The saturation field of the spin-½ Heisenberg ladder with decorated rungs

Each cell n ∈ ℤ has spins aₙ, bₙ and cₙ of length ½ (ħ = 1), and

H = H₀ − h Sᶻ_total, with H₀ = Σₙ [aₙ·aₙ₊₁ + cₙ·cₙ₊₁ − aₙ·bₙ − bₙ·cₙ].

Bracket h_sat, the least h at which the polarized state is a ground state.

Bounds are rounded outwards (lower ones down, upper ones up), but values after ≈ are rounded to the nearest.

The polarized state has ⟨H₀⟩ = 2 × 1/4 − 2 × 1/4 = 0 per cell. A magnon (one spin lowered by a step) of momentum k costs an eigenvalue of h + T, where the Hermitian matrix T has

T_aa = −0.5 + cos k, T_bb = 1, T_cc = −0.5 + cos k, T_ab = −0.5, T_ac = 0, T_bc = −0.5.

With u = cos k, det(h + T) = (h + u − 0.5)(h² + uh + 0.5h + u − 1). This is h(h + 1.5)(h + 0.5) at k = 0 and (h − 1.5)(h² − 0.5h − 2) at k = π. Over all k, the largest root in h occurs at k = π. Below it a magnon lowers the energy, so h_sat ≥ h₁ = (1 + √33)/4 ≈ 1.68614.

For each spin let ν = ½ − Sᶻ and β = S⁺. Then, summing the quadratic form over sites, H = const + β†(h + T)β + V, with

V = Σₙ [ν(aₙ)ν(aₙ₊₁) + ν(cₙ)ν(cₙ₊₁) − ν(aₙ)ν(bₙ) − ν(bₙ)ν(cₙ)].

Magnons attract through ν(aₙ)ν(bₙ) and ν(bₙ)ν(cₙ), so h₁ might not suffice.

From above, H is the sum of the translates of

K = a₂·a₃ + c₁·c₂ − a₂·b₂ − b₂·c₂ − h[(1/2) (aᶻ₂ + aᶻ₃ + cᶻ₁ + cᶻ₂) + bᶻ₂],

whose polarized state lies below all its states with 1, 2, 3 and 4 magnons beyond h ≈ 1.7321, 1.683, 0.887 and 0.362 respectively (no larger number needs more than the highest of these), so h_sat ≤ 1.733. Adding to K the best terms that cancel between translates gives 1.68615.

So 1.68614 ≤ h_sat ≤ 1.68615, which is within 0.00001 of h₁. The upper bound comes from K with the best terms added, by a separate certificate that is not printed.

With coupling g on aₙ·bₙ + bₙ·cₙ, the cluster b₁…b₃ confirms each h₁ as h_sat to 0.00001:

g | h₁ | reached at
−0.25 | (13 + 3√33)/16 ≈ 1.8896 | k = π
−0.5 | (5 + √89)/8 ≈ 1.8042 | k = π
−1.5 | (−1 + √193)/8 ≈ 1.6116 | k = π
−2 | (−1 + √17)/2 ≈ 1.5616 | k = π
−3 | 1.5 | k = π